Effective mass along ∇x from the ground state's density, in a simple cubic lattice with space group Pm3̄n

In the infinite continuum, H = −∇² + (∇²√ρ)/√ρ has ground state √ρ, where

ρ = 1 + 0.1 C₁ + 0.1 C₂
C₁ = cos 2x cos y − cos 2x cos z + cyclic
C₂ = cos(2x + 2y) + cos(2x − 2y) + cyclic

For small k along ∇x the lowest band is φ|k|². Bound φ = m/m*, which is also a mean-field condensate's superfluid fraction at this density. “+ cyclic” adds the two images, under x → y → z → x, of all the terms before it in its sum.

Bounds are rounded outwards (lower ones down, upper ones up). Percentages come from the printed numbers.

For periodic u, the state √ρ exp(iκ(x + u)) has energy κ²J, where J = ⟨ρ|∇(x + u)|²⟩ is a mean over the cell. The best u is exact to order κ², so φ = min J. Subdividing the cell proves 0.39 ≤ ρ ≤ 1.61, so φ ≥ 0.39. By Cauchy–Schwarz, any conserved current also gives a lower bound. A uniform one gives φ ≥ 1/⟨1/ρ⟩ ≥ 0.94, and straight streamlines (Leggett) the mean of each line's harmonic mean, φ ≥ 0.96. At fixed x, ρ averages to 1, so no u(x) improves on φ ≤ 1.

Any u has a residual r = ∇·ρ∇(x + u), and correcting it would lower J by exactly ⟨r (−∇·ρ∇)⁻¹ r⟩. Replacing ρ there by its extremes puts the minimum between J − R/0.39 and J − R/1.61, where R = ⟨r (−∇²)⁻¹ r⟩. These 31 waves are needed, with −∇²f = tf:

wave | t | mean square
f₁ = sin 2x cos y − sin 2x cos z | 5 | 1/2
f₂ = sin x cos 2y − sin x cos 2z | 5 | 1/2
f₃ = sin 2x cos 2y + sin 2x cos 2z | 8 | 1/2
f₄ = sin x cos y + sin x cos z | 2 | 1/2
f₅ = sin 2x | 4 | 1/2
f₆ = sin 2x cos y cos z | 6 | 1/8
f₇ = sin x cos 2y cos z + sin x cos y cos 2z | 6 | 1/4
f₈ = sin 2x cos 2y cos z − sin 2x cos y cos 2z | 9 | 1/4
f₉ = sin 3x cos y + sin 3x cos z | 10 | 1/2
f₁₀ = sin x cos 3y + sin x cos 3z | 10 | 1/2
f₁₁ = sin 2x cos 2y cos 2z | 12 | 1/8
f₁₂ = sin 3x cos 2y cos z + sin 3x cos y cos 2z | 14 | 1/4
f₁₃ = sin 2x cos 3y cos z + sin 2x cos y cos 3z | 14 | 1/4
f₁₄ = sin x cos 3y cos 2z + sin x cos 2y cos 3z | 14 | 1/4
f₁₅ = sin 4x | 16 | 1/2
f₁₆ = sin 4x cos y − sin 4x cos z | 17 | 1/2
f₁₇ = sin 2x cos 3y cos 2z − sin 2x cos 2y cos 3z | 17 | 1/4
f₁₈ = sin x cos 4y − sin x cos 4z | 17 | 1/2
f₁₉ = sin 4x cos y cos z | 18 | 1/8
f₂₀ = sin 3x cos 3y + sin 3x cos 3z | 18 | 1/2
f₂₁ = sin x cos 4y cos z + sin x cos y cos 4z | 18 | 1/4
f₂₂ = sin 4x cos 2y + sin 4x cos 2z | 20 | 1/2
f₂₃ = sin 2x cos 4y + sin 2x cos 4z | 20 | 1/2
f₂₄ = sin 4x cos 2y cos z − sin 4x cos y cos 2z | 21 | 1/4
f₂₅ = sin 2x cos 4y cos z − sin 2x cos y cos 4z | 21 | 1/4
f₂₆ = sin x cos 4y cos 2z − sin x cos 2y cos 4z | 21 | 1/4
f₂₇ = sin 4x cos 2y cos 2z | 24 | 1/8
f₂₈ = sin 2x cos 4y cos 2z + sin 2x cos 2y cos 4z | 24 | 1/4
f₂₉ = sin 4x cos 3y − sin 4x cos 3z | 25 | 1/2
f₃₀ = sin 3x cos 4y − sin 3x cos 4z | 25 | 1/2
f₃₁ = sin 4x cos 4y + sin 4x cos 4z | 32 | 1/2

∇x·∇C₁ = −2 f₁ + f₂ and ∇x·∇C₂ = −4 f₃. So u = 0 has r = −0.2 f₁ + 0.1 f₂ − 0.4 f₃ and R = 0.2²×(1/2)/5 + 0.1²×(1/2)/5 + 0.4²×(1/2)/8 ≈ 0.01500, giving 0.961 ≤ φ ≤ 0.991. Next vary u in f₁, f₂ and f₃.

−∇·(C₁∇f₁) = −2 f₃ − (1/4) f₄ + 3 f₆ + (3/2) f₇ − (5/4) f₉ − (5/4) f₁₀ − 6 f₁₁ + (7/2) f₁₂ + (7/2) f₁₃ + 4 f₁₅ − 9 f₁₉ − (9/4) f₂₀ + (5/2) f₂₂
−∇·(C₂∇f₁) = −3 f₈ + (7/2) f₁₆ + 7 f₁₇ − 9 f₂₄ + (11/2) f₂₉
−∇·(C₁∇f₂) = (1/4) f₄ − f₅ + (5/4) f₉ − (5/4) f₁₀ + 6 f₁₁ − (7/2) f₁₂ − (7/2) f₁₄ + (9/4) f₂₀ + (9/2) f₂₁ − (5/2) f₂₃
−∇·(C₂∇f₂) = −f₂ − (7/2) f₁₈ + 9 f₂₆ + (11/2) f₃₀
−∇·(C₁∇f₃) = −2 f₁ + 3 f₈ + (5/2) f₁₆ − 5 f₁₇ − (5/2) f₁₈ − 6 f₂₄ + 6 f₂₅ + (7/2) f₂₉ − (7/2) f₃₀
−∇·(C₂∇f₃) = 4 f₃ + 8 f₁₅ + 24 f₂₇ + 12 f₂₈ + 8 f₃₁

With coefficients c₁, c₂ and c₃, J = 1 + 0.2 c₁ − 0.1 c₂ + 0.4 c₃ + 2.5 c₁² − 0.2 c₁c₃ + 2.45 c₂² + 4.2 c₃². Near its minimum, u = −0.042 f₁ + 0.02 f₂ − 0.049 f₃ has J ≈ 0.985063 and
r = 0.0002 f₁ + 0.002 f₂ + 0.0032 f₃ − 0.00155 f₄ + 0.002 f₅ + 0.0126 f₆ + 0.0063 f₇ + 0.0021 f₈ − 0.00775 f₉ − 0.00275 f₁₀ − 0.0372 f₁₁ + 0.0217 f₁₂ + 0.0147 f₁₃ + 0.007 f₁₄ + 0.056 f₁₅ + 0.02695 f₁₆ + 0.0049 f₁₇ − 0.00525 f₁₈ − 0.0378 f₁₉ − 0.01395 f₂₀ − 0.009 f₂₁ + 0.0105 f₂₂ + 0.005 f₂₃ − 0.0672 f₂₄ + 0.0294 f₂₅ − 0.018 f₂₆ + 0.1176 f₂₇ + 0.0588 f₂₈ + 0.04025 f₂₉ − 0.02815 f₃₀ + 0.0392 f₃₁.
Then R ≈ 0.000427 (its largest parts being 23% from f₁₅, 17% from f₂₇ and 13% from f₂₄), so 0.98396 ≤ φ ≤ 0.98480. The best u has the symmetry of ∇x·∇ρ, and all such waves up to a cutoff give:

symmetrized waves in u | J ≤ | φ ≥ | φ ≤ | width/(1 − φ) | time
7 with t ≤ 8 | 0.98506 | 0.98398 | 0.98480 | 5.3% | 1 ms
17 with t ≤ 14 | 0.98503 | 0.98399 | 0.98478 | 5.1% | 1 ms
41 with t ≤ 26 | 0.984640 | 0.984543 | 0.984617 | 0.48% | 1 ms
92 with t ≤ 46 | 0.984603 | 0.984587 | 0.984599 | 0.078% | 2 ms
204 with t ≤ 81 | 0.98459620 | 0.98459562 | 0.98459607 | 0.0029% | 5 ms

So 1.01564492 ≤ m*/m ≤ 1.01564539. Second order in ρ − 1 gives 1 − 0.01500, which is provably too high, by about 2.6% of 1 − φ.

Changing the modulation gives:

ρ | second order | certified φ
1 + 0.05 C₁ + 0.05 C₂ | 0.9963 | [0.9962, 0.9963]
1 + 0.1 C₂ | 0.9900 | [0.9903, 0.9904]
1 + 0.1 C₁ | 0.9950 | [0.9949, 0.9950]